Magnetization curves of an Ising model on the star lattice, with J₁, J₂ and J₃

The infinite star lattice has sites (0,−5), (−5,0), (5,0), (3,1), (1,3), (0,5), repeated with periods (4,4) and (−4,8), with metric R² = x² + xy + y². Each site has a spin σ = ±1, and H = Σ J σᵢσⱼ, counting each pair once, with couplings labelled by symmetry class.

class | R² | example | pairs per site
1 | 3 | (5,0) to (3,1) | 1
2 | 4 | (3,1) to (1,3) | 1/2
3 | 13 | (5,0) to (1,3) | 2

Bound the least energy per site E₀ at each magnetization M from 0 to 1, for (J₁, J₂, J₃) = (5, −3, 2), (10, 7, 2), (10, 6, 3), (4, 1, 1) and (4, 4, 3).

With spatial averages M = ⟨σ⟩ and C = ⟨σᵢσⱼ⟩, the energy per site is E = J₁C₁ + (1/2)J₂C₂ + 2J₃C₃. An inequality that holds in every state of a small cluster can be averaged over all the cluster's symmetry images. That makes it a linear constraint on these moments in any configuration, periodic or not. Below, a, b, c, … are the values on a cluster's sites, in order, and brackets give the classes of their pairs. Coexisting domains of two structures attain the chord between their points (M, E). Kanamori's method proves a chord to be E₀ by writing E minus the chord as a sum of nonnegative terms.

For (5, −3, 2), E = 5C₁ − (3/2)C₂ + 4C₃. A search of periodic cells suggests these structures, with moments (M, C₁, C₂, C₃):
I: σ = +1 only where x ≡ 0 mod 2 (6-site cell); (−1/3, −1/3, 1, −1/3); E = −9/2
II: σ = −1 only where x + y ≡ 0 mod 2 (6-site cell); (1/3, −1/3, 1, −1/3); E = −9/2
III: σ = +1 everywhere; (1, 1, 1, 1); E = 15/2

On the triangle a (4,−1), b (5,0), c (1,3) [ab in class 1; ac, bc in 3], ⟨(a+b+c)²⟩ = 3 + 2C₁ + 4C₃ ≥ 1, as the sum is odd, so L₁ = 1 + C₁ + 2C₃ ≥ 0.
On the equilateral triangle a (4,−1), b (5,0), c (3,1) [all pairs in class 1], (a+b+c)² ≥ 1 gives L₂ = 1 + 3C₁ ≥ 0.
Chord I–II is exact, as E + 9/2 = 2L₁ + L₂ + (3/2)(1 − C₂) ≥ 0.
On (5,0), (1,3) [in class 3], L₃ = ⟨(1−a)(1−b)⟩ = 1 − 2M + C₃ ≥ 0.
On (5,0), (3,1) [in class 1], L₄ = ⟨(1−a)(1−b)⟩ = 1 − 2M + C₁ ≥ 0.
Chord II–III is exact, as E − (18M − 21/2) = 4L₃ + 5L₄ + (3/2)(1 − C₂) ≥ 0.

So in a field, with energy E − hM, M = 1/3 for 0 < h < 18 and M = 1 for h > 18. A linear program at fixed M also bounds E₀, starting from the range that the one-site moment leaves each term alone (Fréchet's inequalities). At the M of II these already give E₀ ≥ −9/2, which it attains. The L add nothing there.

For (10, 7, 2), E = 10C₁ + (7/2)C₂ + 4C₃. The candidates are:
IV: σ = −1 only where x + y ≡ 0, 3, 5 mod 8 (12-site cell); (0, −1/3, −1/3, −1/3); E = −35/6
V: σ = −1 only at (3,−4), (4,−3), (−3,−1), (5,0), (−4,3), (1,3), (−3,4), (0,7), with periods (12,0), (0,12) (18-site cell); (1/9, −1/3, −7/9, 1/9); E = −101/18
VI: σ = −1 only where x + y ≡ 1 mod 4 (6-site cell); (1/3, −1/3, −1/3, 1/3); E = −19/6
VII: σ = −1 only at (−1,−3), (4,−3), (7,0), (−4,3), (1,3), (1,8), with periods (8,8), (−8,16) (24-site cell); (1/2, 0, 0, 0); E = 0
III: M = 1, E = 35/2

On (5,0), (3,1), (1,3) [ab in 1; bc in 2; ac in 3], (a+b+c)² ≥ 1 gives L₅ = 1 + C₁ + C₂ + C₃ ≥ 0.
On a (4,−1), b (5,0), c (3,1), d (1,3) [ab, ac, bc in 1; cd in 2; ad, bd in 3], ⟨(a+b+c+d−1)²⟩ = 5 − 8M + 6C₁ + 2C₂ + 4C₃ ≥ 1, so L₆ = 2 − 4M + 3C₁ + C₂ + 2C₃ ≥ 0.
Chord IV–V is exact, as E − (2M − 35/6) = (11/6)L₂ + 3L₅ + (1/2)L₆ ≥ 0.
On (3,1), (1,3) [in class 2], L₇ = ⟨(1−a)(1−b)⟩ = 1 − 2M + C₂ ≥ 0.
Chord V–VI is exact, as E − (11M − 41/6) = (4/3)L₂ + 2L₆ + (3/2)L₇ ≥ 0.
Chord VI–VII is exact, as E − (19M − 19/2) = 4L₄ + 2L₆ + (3/2)L₇ ≥ 0.
Chord VII–III is exact, as E − (35M − 35/2) = 4L₃ + 10L₄ + (7/2)L₇ ≥ 0.
So M = 0 for 0 < h < 2, M = 1/9 for 2 < h < 11, M = 1/3 for 11 < h < 19, M = 1/2 for 19 < h < 35 and M = 1 for h > 35. At M = 0 the linear program's bound, with Fréchet's inequalities always kept, drops from −35/6 to −19/2 without L₂ and −41/6 without L₅. No other single L matters there.

For (10, 6, 3), E = 10C₁ + 3C₂ + 6C₃. The candidates are:
IV: M = 0, E = −19/3
VI: M = 1/3, E = −7/3
VII: M = 1/2, E = 0
III: M = 1, E = 19

Chord IV–VI is exact, as E − (12M − 19/3) = (1/3)L₂ + 3L₆ ≥ 0.
Chord VI–VII is exact, as E − (14M − 7) = L₄ + 3L₆ ≥ 0.
Chord VII–III is exact, as E − (38M − 19) = 6L₃ + 10L₄ + 3L₇ ≥ 0.
So M = 0 for 0 < h < 12, M = 1/3 for 12 < h < 14, M = 1/2 for 14 < h < 38 and M = 1 for h > 38. At M = 0 the linear program's bound drops from −19/3 to −7 without L₂. No other single L matters there.

For (4, 1, 1), E = 4C₁ + (1/2)C₂ + 2C₃. The candidates are:
IV: M = 0, E = −13/6
II: M = 1/3, E = −3/2
VII: M = 1/2, E = 0
III: M = 1, E = 13/2

Chord IV–II is exact, as E − (2M − 13/6) = (1/2)L₁ + (2/3)L₂ + (1/2)L₆ ≥ 0.
Chord II–VII is exact, as E − (9M − 9/2) = L₃ + (5/2)L₄ + (1/2)L₆ ≥ 0.
Chord VII–III is exact, as E − (13M − 13/2) = 2L₃ + 4L₄ + (1/2)L₇ ≥ 0.
So M = 0 for 0 < h < 2, M = 1/3 for 2 < h < 9, M = 1/2 for 9 < h < 13 and M = 1 for h > 13. At M = 1/3 the linear program's bound drops from −3/2 to −13/6 without L₆. No other single L matters there.

For (4, 4, 3), E = 4C₁ + 2C₂ + 6C₃. The candidates are:
VIII: σ = −1 only where x − y ≡ 2 mod 3 (6-site cell); (0, 1, −1, −1); E = −4
IX: σ = −1 only at (1,−16), (4,−13), (1,−9), (−1,−8), (9,−8), (7,−7), (1,−4), (−1,−3), (4,−3), (4,−1), (−7,0), (7,0), (19,0), (−9,1), (8,1), (−4,3), (1,3), (−5,5), (0,5), (5,7), (3,8), (−8,9), (−3,11), (0,19), with periods (12,12), (−12,24) (54-site cell); (1/9, −1/27, −13/27, −13/27); E = −4
X: σ = −1 only at (1,−21), (4,−13), (9,−13), (3,−11), (8,−11), (−4,−9), (13,−9), (−3,−8), (11,−8), (−5,−7), (12,−7), (0,−5), (5,−5), (15,−4), (−1,−3), (4,−3), (−8,−1), (9,−1), (−17,0), (−7,0), (7,0), (17,0), (15,1), (−4,3), (1,3), (−13,4), (9,4), (−12,5), (−5,5), (0,5), (7,5), (−11,8), (3,8), (−8,11), (−3,11), (4,11), (5,12), (−9,13), (−4,13), (0,17), with periods (16,16), (−16,32) (96-site cell); (1/6, 1/4, −2/3, −7/12); E = −23/6
XI: σ = −1 only at (−4,−9), (−3,−8), (0,−5), (5,−5), (−1,−3), (4,−3), (−7,0), (7,0), (−9,1), (8,1), (−4,3), (1,3), (11,4), (−5,5), (0,5), (5,7), (3,8), (5,12), with periods (−8,16), (20,8) (48-site cell); (1/4, 1/6, −1/2, −1/2); E = −10/3
VII: M = 1/2, E = 0
III: M = 1, E = 12

Chord VIII–IX is exact, as E + 4 = 2L₁ + 2L₅ ≥ 0.
Chord IX–X is not proved: E − (3M − 23/5) = (7/5)L₁ + (9/10)L₃ + (17/10)L₅ + (3/10)L₆ ≥ 0 falls 4/15 short.
Chord X–XI is not proved: E − (6M − 26/5) = (4/5)L₁ + (9/5)L₃ + (7/5)L₅ + (3/5)L₆ ≥ 0 falls 11/30 short, at moments (1/5, 1/5, −3/5, −3/5) for which no structure was found.
Chord XI–VII is exact, as E − ((40/3)M − 20/3) = (10/3)L₃ + (4/3)L₆ + (2/3)L₇ ≥ 0.
Chord VII–III is exact, as E − (24M − 12) = 6L₃ + 4L₄ + 2L₇ ≥ 0.
So M = 1/2 for 40/3 < h < 24 and M = 1 for h > 24. This leaves out the structures next to an unproved chord. At M = 1/6 the linear program's bound drops from −4 to −13/3 without L₁ and −25/6 without L₅. No other single L matters there.

The searches whose results were kept took 0.3 s.